Two-photon Rabi model: which of two sectors lies lower

A doublet (σz = ±1, σ₊ = σ₋† = |↑⟩⟨↓|) couples to an untruncated oscillator a. In units of a's quantum,
H = a†a + 0.25σz + 0.3(a² + a†²)(σ₊ + σ₋).
E₁ is the lowest energy among the states that H connects to |0,↓⟩ (no quanta), and E₂ the same for |1,↑⟩. Enclose E₂ − E₁.

Bounds, which may include a small safety margin, are rounded outwards (lower ones down, upper ones up), and pivots are rounded down. Gaps come from the printed numbers.

First sector. a²σ₊ annihilates |0,↓⟩, and a†²σ₊ and a†²σ₋ alternately generate |0,↓⟩, |2,↑⟩, |4,↓⟩, |6,↑⟩, |8,↓⟩, …. In this chain d(n) = ⟨n|H|n⟩ and β(n) = ⟨n−1|H|n⟩², counting sites from 0.
|4j,↓⟩: d(2j) = 4j − 0.25, β(2j) = 0.09(4j)(4j−1).
|4j+2,↑⟩: d(2j+1) = (4j+2) + 0.25 = 4j + 2.25, β(2j+1) = 0.09(4j+2)(4j+1).
Thus d = −0.25, 2.25, 3.75, 6.25, 7.75, 10.25, 11.75, 14.25, … and β = 0, 0.18, 1.08, 2.7, 5.04, 8.1, 11.88, 16.38, ….

Second sector. a²σ₋ annihilates |1,↑⟩, and a†²σ₋ and a†²σ₊ alternately generate |1,↑⟩, |3,↓⟩, |5,↑⟩, |7,↓⟩, |9,↑⟩, ….
|4j+1,↑⟩: d(2j) = (4j+1) + 0.25 = 4j + 1.25, β(2j) = 0.09(4j+1)(4j).
|4j+3,↓⟩: d(2j+1) = (4j+3) − 0.25 = 4j + 2.75, β(2j+1) = 0.09(4j+3)(4j+2).
Thus d = 1.25, 2.75, 5.25, 6.75, 9.25, 10.75, 13.25, 14.75, … and β = 0, 0.54, 1.8, 3.78, 6.48, 9.9, 14.04, 18.9, ….

In the first sector, ψ = (20, −4, 1) has Σψ² = 417 and Σdψ² = −100 + 36 + 3.75 = −60.25, and the links subtract 2(80√0.18 + 4√1.08) ≥ 76.19, so ⟨H⟩ ≤ (−60.25 − 76.19)/417 ≤ −0.327. For any weight q > 0, a link can lower the energy by at most qψ(n)² + (β/q)ψ(n−1)², by a completed square. So H ≥ diag R, with R(n) = d(n) − q(n) − β(n+1)/q(n+1) and q(0) = 0. In the second sector, q(2j) = 0.625(4j+1) and q(2j+1) = 0.625(4j+3) give, for n ≥ 1,
R(2j) = 4j + 1.25 − 0.625(4j+1) − 0.144(4j+2) = 0.924j + 0.337,
R(2j+1) = 4j + 2.75 − 0.625(4j+3) − 0.144(4j+4) = 0.924j + 0.299.
Beyond site 3, R(n) ≥ R(5) = 2.147 ≥ x = 0.859, so there the pivots of H − x, eliminated inwards by p(n) = d(n) − x − β(n+1)/p(n+1), are at least q(n). From q(4) = 5.625, rounding down:
p(3): 5.891 − 6.48/5.625 → 4.739
p(2): 4.391 − 3.78/4.739 → 3.593
p(1): 1.891 − 1.8/3.593 → 1.39
p(0): 0.391 − 0.54/1.39 → 0.002
All are positive, so E₂ ≥ 0.859 > −0.327 ≥ E₁.

Conversely, for E₂, ψ = (50, −26, 9, −3) has Σψ² = 3266 and Σdψ² = 3125 + 1859 + 425.25 + 60.75 = 5470, and the links subtract 2(1300√0.54 + 234√1.8 + 27√3.78) ≥ 2643.4, so ⟨H⟩ ≤ (5470 − 2643.4)/3266 ≤ 0.866. For E₁, q(2j) = 0.8(4j) and q(2j+1) = 0.8(4j+2) give
R(2j) = 4j − 0.25 − 0.8(4j) − 0.1125(4j+1) = 0.35j − 0.3625,
R(2j+1) = 4j + 2.25 − 0.8(4j+2) − 0.1125(4j+3) = 0.35j + 0.3125.
Beyond site 3, R(n) ≥ R(4) = 0.3375 ≥ x = −0.33, and from q(4) = 6.4:
p(3): 6.58 − 5.04/6.4 → 5.792
p(2): 4.08 − 2.7/5.792 → 3.613
p(1): 2.58 − 1.08/3.613 → 2.281
p(0): 0.08 − 0.18/2.281 → 0.001
Hence 1.186 ≤ E₂ − E₁ ≤ 0.866 + 0.33 = 1.196.

With more digits, and the two gaps' sum relative to the splitting of about 1.19:
last site kept | E₁ | E₂ | both gaps/splitting | decided | time
1 | [−0.331, −0.320] | [0.84, 0.96] | 0.11 | yes | 6 ms
2 | [−0.3293, −0.3278] | [0.858, 0.880] | 0.020 | yes | 6 ms
3 | [−0.32895, −0.32879] | [0.8609, 0.8654] | 0.0039 | yes | 5 ms
4 | [−0.328931, −0.328911] | [0.86194, 0.86263] | 6.0e-4 | yes | 7 ms
5 | [−0.3289279, −0.3289257] | [0.86207, 0.86219] | 1.0e-4 | yes | 6 ms
So 1.19099 ≤ E₂ − E₁ ≤ 1.19112 from the last row, against 1.5 without the coupling. The last row's upper states have ⟨a†a⟩ ≈ 0.0791 and ⟨σz⟩ ≈ −0.933, against ⟨a†a⟩ ≈ 1.57 and ⟨σz⟩ ≈ 0.570 (uncertified).

With the couplings scaled by λ:
λ | E₂ − E₁
0.25 | [1.48, 1.49]
0.5 | [1.42, 1.43]
0.75 | [1.33, 1.34]
1 | [1.19, 1.20]
1.25 | [0.987, 0.988]
1.5 | [0.671, 0.672]